Spectral gap of a quantum tree with 14 vertices and 13 wires

The wires are AC, CF, FG, FM, GN, HK of length 1; AB, AD, CE, EH, EL, GJ, HI of length 2. The Hamiltonian is −d²/dx², with ψ continuous and outgoing slopes that add up to zero at each vertex, so λ₁ = 0. Bound the gap λ₂. How far does it rise when two vertices are merged?

Bounds are rounded outwards (lower ones down, upper ones up). Percentages and ratios come from the printed bounds.

Cutting any wire disconnects the graph, so rearrangement compares it only with an interval of the same length 20 (Nicaise): λ₂ ≥ π²/400 ≥ 0.0246.

From above, take ψ linear on each wire, with A = −4, B = −4, C = −3, D = −4, E = 4, F = −5, G = −6, H = 9, I = 10, J = −7, K = 9, L = 5, M = −5, N = −6.

wire | ℓ | ∫ψ′² | ∫ψ | ∫ψ²
AB | 2 | 0 | −8 | 32
AC | 1 | 1 | −7/2 | 37/3
AD | 2 | 0 | −8 | 32
CE | 2 | 49/2 | 1 | 26/3
CF | 1 | 4 | −4 | 49/3
EH | 2 | 25/2 | 13 | 266/3
EL | 2 | 1/2 | 9 | 122/3
FG | 1 | 1 | −11/2 | 91/3
FM | 1 | 0 | −5 | 25
GJ | 2 | 1/2 | −13 | 254/3
GN | 1 | 0 | −6 | 36
HI | 2 | 1/2 | 19 | 542/3
HK | 1 | 0 | 9 | 81
all | 20 | 89/2 | −2 | 2005/3

With its mean removed, λ₂ ≤ (89/2)/(2005/3 − (−2)²/20) = 1335/20044 ≤ 0.06661.

On all such functions, ∫ψ′² − 0.063∫ψ² has the diagonal (1.895, 0.458, 2.416, 0.458, 1.374, 2.937, 2.416, 1.895, 0.458, 0.458, 0.979, 0.458, 0.979, 0.979) and the off-diagonals −1.0105 for ℓ = 1 and −0.521 for ℓ = 2. Of its pivots 1.90, 0.315, 1.63, 0.149, 1.10, 1.63, 1.79, 1.59, 0.288, 0.304, −0.049, 2.07, 0.432, 0.038, one is negative, so these functions' gap exceeds 0.063. The rest of a general ψ vanishes at the vertices, adds its energy without a cross term, and costs at least π²/4. By Cauchy–Schwarz, 1/λ₂ ≤ 1/0.063 + 4/π², so λ₂ ≥ 0.06143. Dividing the wires into equal elements, the same two arguments give:

length | nodes | lower | upper | width/upper | time
1 | 21 | 0.06422 | 0.06465 | 0.67% | 2 ms
1/2 | 41 | 0.06428 | 0.06439 | 0.17% | 4 ms
1/4 | 81 | 0.064294 | 0.064321 | 0.042% | 7 ms
1/8 | 161 | 0.0642975 | 0.0643042 | 0.010% | 20 ms

On a wire of length ℓ, a solution of energy k² is fixed by its end values, which allows an exact count. The number of levels below k² is Σ⌊kℓ/π⌋ plus the number of negative Gaussian pivots of the vertex matrix with diagonal Σ cot kℓ and off-diagonals −1/sin kℓ.

Here every kℓ is below π, so only the pivots count.

k | pivots, A to N | count
0.25357 | 7.46, 1.23, 6.40, 0.565, 4.26, 6.19, 6.95, 6.21, 1.12, 1.18, −0.296, 6.10, 1.63, 7.1×10⁻⁵ | 1
0.25358 | 7.46, 1.23, 6.40, 0.565, 4.26, 6.19, 6.95, 6.21, 1.12, 1.18, −0.296, 6.09, 1.63, −0.00028 | 2

The count alone gives 0.0642977 ≤ λ₂ ≤ 0.0643029, and its lower bound is 2.6 times the first one.

Merging is one constraint, so the new gap lies between λ₂ and λ₃. The same count gives λ₃ ≤ 0.1408, and is repeated for seven of the 91 pairs, starting where the trial ψ differs most.

merged | trial ψ at its vertices | new λ₂ ≥ | new λ₂ ≤ | change of midpoint
I with J | 10, −7 | 0.11847 | 0.11848 | +84%
D with I | −4, 10 | 0.099893 | 0.099894 | +55%
C with K | −3, 9 | 0.12506 | 0.12507 | +95%
E with M | 4, −5 | 0.10402 | 0.10403 | +62%
A with J | −4, −7 | 0.066152 | 0.066153 | +2.9%
F with J | −5, −7 | 0.066463 | 0.066464 | +3.4%
F with N | −5, −6 | 0.066025 | 0.066027 | +2.7%

Among these, the largest rise is 95%, for C with K.